Exactly solvable pieces for the spin-1 Heisenberg model on a modulated square lattice, J = (1, 3/4, 1, 1/2)

Spins 1 sit on an infinite square lattice with a periodic pattern of couplings. Its 2D cell has four sites (A, B1, B2, C), and C(1,0) is C shifted by (1,0) cells. Each cell's eight bonds form four symmetry classes:
class 1, J₁ = 1: A–B1, A–B2 (making three-site paths)
class 2, J₂ = 3/4: B1–C(1,0), B2–C(0,1) (making three-site paths)
class 3, J₃ = 1: A–B1(0,1), A–B2(1,0) (making three-site paths)
class 4, J₄ = 1/2: B1–C, B2–C (making three-site paths)
H = Σ J Sᵢ·Sⱼ counts each bond once, with ħ = 1. Bound the ground-state energy per site, e.

Decimal bounds are rounded outwards (lower ones down, upper ones up). Gaps and percentages come from the printed numbers.

Let cₖ be the mean of ⟨S·S⟩ over class k. The classes have 1/2, 1/2, 1/2 and 1/2 bonds per site, so e = (1/2)c₁ + (3/8)c₂ + (1/2)c₃ + (1/4)c₄. An operator inequality on a small piece, averaged over its symmetry copies, constrains c₁, c₂, c₃ and c₄ in any state. Minimizing e under such constraints gives a lower bound. A piece's sites are numbered as listed, and a sum of spins shares its letter with its quantum number.

Single bonds allow −2 ≤ c₁, c₂, c₃, c₄ ≤ 1, so e ≥ −13/4, with the optimum c = (−2, −2, −2, −2).

Stars.
(a) On the three-arm star {C, B1, B1(−1,0), B2(0,−1)}, K = S₂+S₃+S₄ and T = S₁+K give S₁·K = (1/2)T(T+1) − (1/2)K(K+1) − 1, with minimum −4 at (K, T) = (3, 2) (next −3 at (2, 1), then −2 at (1, 0)). Its bonds 1–3, 1–4 (class 2) and 1–2 (class 4) give 2c₂ + c₄ ≥ −4, which the last optimum's −6 violates.
(b) On the four-arm star {A, B1, B2, B1(0,1), B2(1,0)}, K = S₂+S₃+S₄+S₅ and T = S₁+K give S₁·K = (1/2)T(T+1) − (1/2)K(K+1) − 1, with minimum −5 at (K, T) = (4, 3) (next −4 at (3, 2), then −3 at (2, 1)). Its bonds 1–2, 1–3 (class 1) and 1–4, 1–5 (class 3) give 2c₁ + 2c₃ ≥ −5, which the last optimum's −8 violates.
(c) The four-arm star {C, B1, B2, B1(−1,0), B2(0,−1)} has the levels of (b). Its bonds 1–4, 1–5 (class 2) and 1–2, 1–3 (class 4) give 2c₂ + 2c₄ ≥ −5, which the last optimum's −8 violates.
By (a), (b) and (c), e = (1/8)(2c₂ + c₄) + (1/4)(2c₁ + 2c₃) + (1/16)(2c₂ + 2c₄) ≥ −1/2 − 5/4 − 5/16 = −33/16, now at c = (−1, −3/2, −3/2, −1).

Complete multipartite pieces.
(d) On the square {A, C(1,0), B1, B2(1,0)} (opposite corners first), K = S₁+S₂, L = S₃+S₄ and T = K+L give K·L = (1/2)T(T+1) − (1/2)L(L+1) − (1/2)K(K+1), with minimum −6 at (K, L, T) = (2, 2, 0) (next −5 at (2, 2, 1)). Its bonds 1–3 (class 1), 2–3 (class 2), 1–4 (class 3) and 2–4 (class 4) give c₁ + c₂ + c₃ + c₄ ≥ −6, which the last optimum's −5 satisfies.
They gain nothing, as c = (−1, −3/2, −3/2, −1) still satisfies all 3 inequalities kept for these pieces. The others are 2c₁ + 2c₄ ≥ −6, from equal weights on the square {A, C, B1, B2} (opposite corners first); and 2c₂ + 2c₃ ≥ −6, from equal weights on the square {A, C(1,1), B1(0,1), B2(1,0)} (opposite corners first).

Trial states give upper bounds.
Put B1 and B2 down and A and C up in every cell. Then 2 of 2, 2 of 2, 2 of 2 and 2 of 2 bonds are antiparallel, so c = (−1, −1, −1, −1) and e ≤ −13/8 = −1.625.
On each antiparallel bond, with i up and j down, now apply exp(−2iθ SˣᵢSʸⱼ), and write s = sin θ, u = cos θ. These gates commute, and a partner of spin S shortens a site's mean spin by u^(2S). Summing 2S over a site's partners gives m = 8. With g = uᵐ⁻¹, a gated bond's ⟨S·S⟩ is multiplied by gᵢgⱼ + s(gᵢ + gⱼ):
  c₁ = −u¹⁴ − 2su⁷
  c₂ = −u¹⁴ − 2su⁷
  c₃ = −u¹⁴ − 2su⁷
  c₄ = −u¹⁴ − 2su⁷
At s = 0.13, c ≈ (−1.13247, −1.13247, −1.13247, −1.13247) and e ≤ −1.8402.

Each row keeps the pieces above it, except in the last column. Gaps run from the exact fractions above to the −1.8402 of the gated state, relative to its magnitude.
pieces added | inequalities kept for these pieces (the strongest for each left side) | e ≥ | gap | e ≥ from these and single bonds
single bonds | 8 | −3.2500 | 77% | −3.2500
stars | 19 | −2.0625 | 12% | −2.0625
complete multipartite pieces | 3 | −2.0625 | 12% | −2.6250
The last column also rests on:
  for complete multipartite pieces, e = (1/4)c₁ + (1/8)c₃ + (1/4)(c₁ + c₂ + c₃ + c₄) + (1/16)(2c₂ + 2c₃) ≥ −1/2 − 1/4 − 3/2 − 3/8 = −21/8
Of the inequalities kept in all rows together, 16 aren't printed above, as no bound in the table needs them.

So −2.0625 ≤ e ≤ −1.8402. The gated state leaves slack 0.6026 in (a), 0.4701 in (b) and 0.4701 in (c). Multiplied by 1/8, 1/4 and 1/16, that is 34%, 53% and 13% of the gap of 0.2223. With e ≤ −1.8402, single bonds and the lettered inequalities force c₁ ≤ −0.055; c₂ ≤ −0.240; c₃ ≤ −0.055; c₄ ≤ 0.640.

Varying J₃ alone also uses:
  2c₁ ≥ −3, from equal weights on the two-arm star {A, B1, B2}
  c₁ + 2c₃ ≥ −4, from equal weights on the three-arm star {A, B1, B1(0,1), B2(1,0)}
The bound is then a broken line:
J₃ | optimal c | e ≥
0 to 1 | (−3/2, −3/2, −1, −1) | −25/16 − (1/2)J₃
1 to 2 | (−1, −3/2, −3/2, −1) | −21/16 − (3/4)J₃